Young-diagram inequalities for the SU(3) J₁–J₂ chain

For each n ∈ ℤ, the site aₙ has three states (colours), P swaps two sites, and

H = Σₙ [−4 P(aₙ, aₙ₊₁) + 3 P(aₙ, aₙ₊₂)].

Bound the ground-state energy per site, e, in exact rationals.

Bounds and percentage ranges are rounded outwards (lower ends down, upper ends up). The gap and percentages come from the printed bounds.

Averaged over n, let x = ⟨P(aₙ, aₙ₊₁)⟩ and y = ⟨P(aₙ, aₙ₊₂)⟩, so that e = −4x + 3y. A block here is two groups of sites, with one coupling inside each and one between them. The sum P(A) of all swaps in a group equals Σ(column − row) over the boxes of its Young diagram, which has at most three rows and is written by row lengths. The swaps across are P(A; B) = P(A ∪ B) − P(A) − P(B), and α⊗β → γ gives the diagrams of A, B and A ∪ B. A block's lowest level is a linear inequality on the means, and a linear program combines these.

Single bonds give x ≤ 1 and y ≥ −1, so e ≥ −4 − 3 = −7.

Blocks of three sites:
- −2P(a₁, a₃; a₂) + P(a₁, a₃) is least for [11]⊗[1] → [21], at −2(0 + 1) + (−1) = −3, tied with [2]⊗[1] → [3], so −4x + y ≥ −3 (the last optimum had −5).
Then e = (−4x + y) + 2y ≥ −3 − 2 = −5. An optimal point is x = 1/2, y = −1. Such blocks of four, five or six gain nothing in x and y alone.

Bring in the uncoupled p = ⟨P(aₙ, aₙ₊₄)⟩, which must cancel in the end:
- P(a₁, a₇; a₃, a₅) is least for [11]⊗[2] → [211], at −2 + 1 − 1 = −2, tied with [2]⊗[11] → [211] and [2]⊗[2] → [22], so y + p ≥ −1.
- 2P(a₁, a₅; a₃) − P(a₁, a₅) is least for [11]⊗[1] → [111], at 2(−3 + 1) − (−1) = −3, tied with [2]⊗[1] → [21], so 4y − p ≥ −3.
Then e = (−4x + y) + (2/5)(y + p) + (2/5)(4y − p) ≥ −3 − 2/5 − 6/5 = −23/5 = −4.6. An optimal point is x = 11/20, y = −4/5, p = −1/5.

All two-group blocks of up to six among seven consecutive sites, with 6 unknowns, stay at −23/5. The uncoupled p was picked with hindsight, by trying subsets of the means in this program's certificate.

From above, take products of antisymmetrized blocks. A swap is −1 inside one, and between blocks its mean is the chance of equal colours. Periods of 1, 2, 3 and 4 sites were searched.
- Single sites, repeated every four sites: give colour 1 to a₁, a₂ and colour 2 to a₃, a₄. Then x = (2×1 + 2×0)/4 = 1/2 and y = 0, so e ≤ −2.
- Pairs, repeated every four sites: antisymmetrize a₁a₃ in colours {1, 2} and a₂a₄ in colours {1, 2}. Then x = 1/2 and y = (−2×1 + 2×1/2)/4 = −1/4, so e ≤ −11/4 = −2.75.
- Up to three sites, repeated every three sites: antisymmetrize a₁a₃a₅ in a singlet. Then x = 1/3 and y = (−2×1 + 1/3)/3 = −5/9, so e ≤ −3.

Numerically, weighted clusters of 9 sites certify e ≥ −4.009 (4 s), and a matrix-product state of bond dimension 32 certifies e ≤ −3.738 (1 s). The gap between the rational bounds −23/5 and −3 is 1.60, about 47% of the best upper bound's depth below the infinite-temperature energy of −1/3. By the numerical bounds, the rational lower bound's own error is 36 to 54% of that gap.

The matrix-product state has x = 0.464, y = −0.627 and p = 0.097 (uncertified). Its excess over −23/5, which includes its own error, is the sum of each inequality's slack times its multiplier:

inequality | slack | multiplier | product
−4x + y ≥ −3 | 0.517 | 1 | 0.517
y + p ≥ −1 | 0.470 | 2/5 | 0.188
4y − p ≥ −3 | 0.395 | 2/5 | 0.158

These products, from the rounded means, add up to 0.863.

With coupling J on the y bonds, e = −4x + Jy. Leaving out the uncoupled pairs, the inequalities above give:

J | optimal x, y | e ≥
0 to 1 | 1, 1 | −4 + J
1 to 16 | 1/2, −1 | −2 − J